Sums of squares for the gap of a 5-state chain with a matrix-product ground state

On an infinite chain with the states |0⟩, |1⟩, |2⟩, |3⟩, |4⟩, Ω has amplitudes ⋯A(s₁)A(s₂)⋯, where
A(0) = [[1,0,0], [0,2,0], [0,0,1]]
A(1) = [[0,1,0], [0,0,−2], [1,0,0]]
A(2) = [[1,0,0], [0,−1,0], [0,0,−1]]
A(3) = [[0,0,1], [2,0,0], [0,1,0]]
A(4) = [[0,0,1], [−1,0,0], [0,−1,0]]
In H = Σhᵢ, each h projects 2 adjacent sites on the kernel of their density matrix in Ω. Bound the bulk gap Δ.

All bounds are rounded outwards (lower ones down, upper ones up). The percentage width comes from the printed bounds.

The entries of A(s₁)A(s₂) give the 2-site states that occur in Ω:
(1,1): |00⟩ + |02⟩ + 2|13⟩ − |14⟩ + |20⟩ + |22⟩ + |31⟩ + |41⟩
(1,2): |01⟩ + 2|10⟩ − |12⟩ + |21⟩ + |33⟩ − |34⟩ + |43⟩ − |44⟩
(1,3): |03⟩ + |04⟩ − 2|11⟩ + |23⟩ + |24⟩ + |30⟩ − |32⟩ + |40⟩ − |42⟩
(2,1): 4|03⟩ − 2|04⟩ − 2|11⟩ − 2|23⟩ + |24⟩ + 2|30⟩ + 2|32⟩ − |40⟩ − |42⟩
(2,2): 4|00⟩ − 2|02⟩ − 2|13⟩ + 2|14⟩ − 2|20⟩ + |22⟩ + 2|31⟩ − |41⟩
(2,3): −4|01⟩ − 2|10⟩ + 2|12⟩ + 2|21⟩ + 2|33⟩ + 2|34⟩ − |43⟩ − |44⟩
(3,1): |01⟩ + |10⟩ + |12⟩ − |21⟩ + 2|33⟩ − |34⟩ − 2|43⟩ + |44⟩
(3,2): |03⟩ − |04⟩ + |11⟩ − |23⟩ + |24⟩ + 2|30⟩ − |32⟩ − 2|40⟩ + |42⟩
(3,3): |00⟩ − |02⟩ + |13⟩ + |14⟩ − |20⟩ + |22⟩ − 2|31⟩ + 2|41⟩
They span 9 of 25 dimensions. Products of length 2 span all 3×3 matrices and 3 sites have exactly 9 zero-energy states. So on any longer stretch those differ only by their end indices, and Ω is the infinite chain's only one. The range of h, split into the parts P that it does not mix, is the orthogonal complement, spanned by these vectors:
P₁: |02⟩ + |14⟩; |02⟩ − |20⟩; |00⟩ + |02⟩ − |13⟩ + |20⟩ − |31⟩; 2|13⟩ + |14⟩ + |22⟩ − |31⟩ − 3|41⟩; 2|00⟩ + |13⟩ − 5|22⟩ + |41⟩
P₂: |01⟩ − |10⟩ − |12⟩ + |33⟩ + |34⟩; |10⟩ + |12⟩ + |34⟩ + |43⟩ + |44⟩; |01⟩ + |12⟩ + |21⟩ − |33⟩ − |43⟩ − |44⟩; 2|21⟩ − |33⟩ − |34⟩ − |43⟩ + |44⟩; |10⟩ − |12⟩ + |21⟩ − |33⟩ + |34⟩ − 2|43⟩
P₃: |04⟩ − |23⟩; |03⟩ + |23⟩ − |24⟩ + |42⟩; |23⟩ + |24⟩ + |32⟩ + |42⟩; |03⟩ − |04⟩ − |30⟩ − |32⟩ + |40⟩ + |42⟩; |11⟩ − |23⟩ + |30⟩ + 2|40⟩; |03⟩ + |04⟩ + 2|11⟩ − 2|42⟩

The transfer map E(X) = ΣA(s)XA(s)ᵀ is [[2,1,2], [5,5,4], [1,2,2]] on X₁₁,X₂₂,X₃₃ and [[1,−2,1], [3,3,−2], [1,0,0]] on X₁₂,X₂₃,X₃₁ (likewise transposed). From (x − 8)(x² − x + 1)(x³ − 4x² + 8x − 1)² = 0 its top eigenvalue is λ = 8, with left eigenvector L = diag(1, 1, 1) and right R = diag(10, 34, 13). The next in modulus is 2.736e^(±0.25πi), so the correlation length is 0.932.

One site has density matrix [[159,0,−71,0,0], [0,96,0,0,0], [−71,0,57,0,0], [0,0,0,87,−41], [0,0,0,−41,57]]/456. A single mode Σₓe^(ikx)(Oₓ − ⟨O⟩)Ω is orthogonal to Ω, so Δ is at most its energy f/S, where f and S are the Fourier sums over all x of ⟨O₀†HOₓ⟩ and of the connected Cₓ = ⟨O₀†Oₓ⟩. Cₓ and S come from unrounded values. The 9 best distinct bounds from the |s⟩⟨t|, with k the best multiple of π/2 or π/3 for each O:
O | ⟨O⟩ | C₀, C₁, C₂ | f | k | S | Δ ≤
|0⟩⟨1| | 0 | 4/19, 91/1824, −0.00774 | 0.200 + 0.0391 cos k | π/3 | 0.290 | 0.758
|0⟩⟨2| | −71/456 | 0.101, 0.0193, 0.00187 | 0.11772 + 0.012847 cos k | 0 | 0.14296 | 0.914
|0⟩⟨3| | 0 | 29/152, 161/3648, −77/14592 | 0.1987 + 0.03709 cos k | π/3 | 0.2601 | 0.836
|0⟩⟨4| | 0 | 1/8, 101/3648, −7/7296 | 0.1283 + 0.01789 cos k | π/3 | 0.1619 | 0.848
|1⟩⟨0| | 0 | 53/152, 91/1824, −0.00774 | 0.3084 − 0.02370 cos k | π/3 | 0.4281 | 0.693
|1⟩⟨2| | 0 | 1/8, 1/456, −65/14592 | 0.11736 − 0.020633 cos k | π/3 | 0.13690 | 0.782
|3⟩⟨0| | 0 | 53/152, 161/3648, −77/14592 | 0.2831 − 0.02840 cos k | 0 | 0.4016 | 0.635
|3⟩⟨1| | 0 | 4/19, −71/1824, −7/14592 | 0.1766 − 0.01609 cos k | π | 719/2499 | 0.670
|3⟩⟨2| | 0 | 1/8, −1/192, −1/256 | 0.10777 − 0.020560 cos k | π/3 | 0.12679 | 0.769
Optimizing a plane wave of one tensor B that replaces the A's on 1, 2, 3 sites (36, 180, 900 parameters, 6 s) gives Δ ≤ 0.130, 0.123, 0.122 at k = 3π/16, 5π/24, 5π/24.

Lower bounds. Let εₘ be the least nonzero level of m consecutive terms with open ends. Terms more than 1 apart commute, so their products are ≥ 0, and ‖h‖ ≤ 1. Squaring the block and adding its translates, as Knabe did, then gives Δ ≥ (mεₘ − 1)/(m − 1), which no length below makes positive. More flexibly, a semidefinite program makes Σᵢⱼhᵢhⱼ/(m − |i − j|) − γΣhᵢ/m + Y⊗1 − 1⊗Y ≥ 0 on the block, where Y acts on the excited states of m − 1 terms, within each class of strings that they connect. Over all translates Y cancels and only distant products are missing, so H² ≥ γH and Δ ≥ γ.
m | largest matrix | εₘ ≥ | unknowns in Y | γ | seconds
2 | 42 | 0.0909 | 51 | fails (≈ −0.29) | 0.07
3 | 209 | 0.0977 | 2301 | 0.0987 | 6

What mattered at m = 3. Each version of that inequality is limited by a worst block state (uncertified), whose products at distance 0, 1, … add up to about the best γ, in units of its energy. With Y = 0 it has 31, 51, 18% of its energy on successive terms, whereas Y forces equal shares.
version | % of its energy in the leading parts of h | products by distance | γ
Y = 0 | P₂: 37, P₃: 36, P₁: 27 | 1.000, −1.360, 0.025 | none
no products beyond distance 1 | P₃: 37, P₁: 36, P₂: 27 | 1.000, −1.075 | none
full | P₃: 40, P₂: 30, P₁: 30 | 1.0000, −0.9412, 0.0399 | 0.0987
The best trial state puts 30, 32, 38% of its energy in P₁, P₂, P₃.

So 0.0987 ≤ Δ ≤ 0.122, a width of 19% of the upper bound. A ring of 6 sites has gap 0.129 (uncertified), but these bounds are for the infinite chain.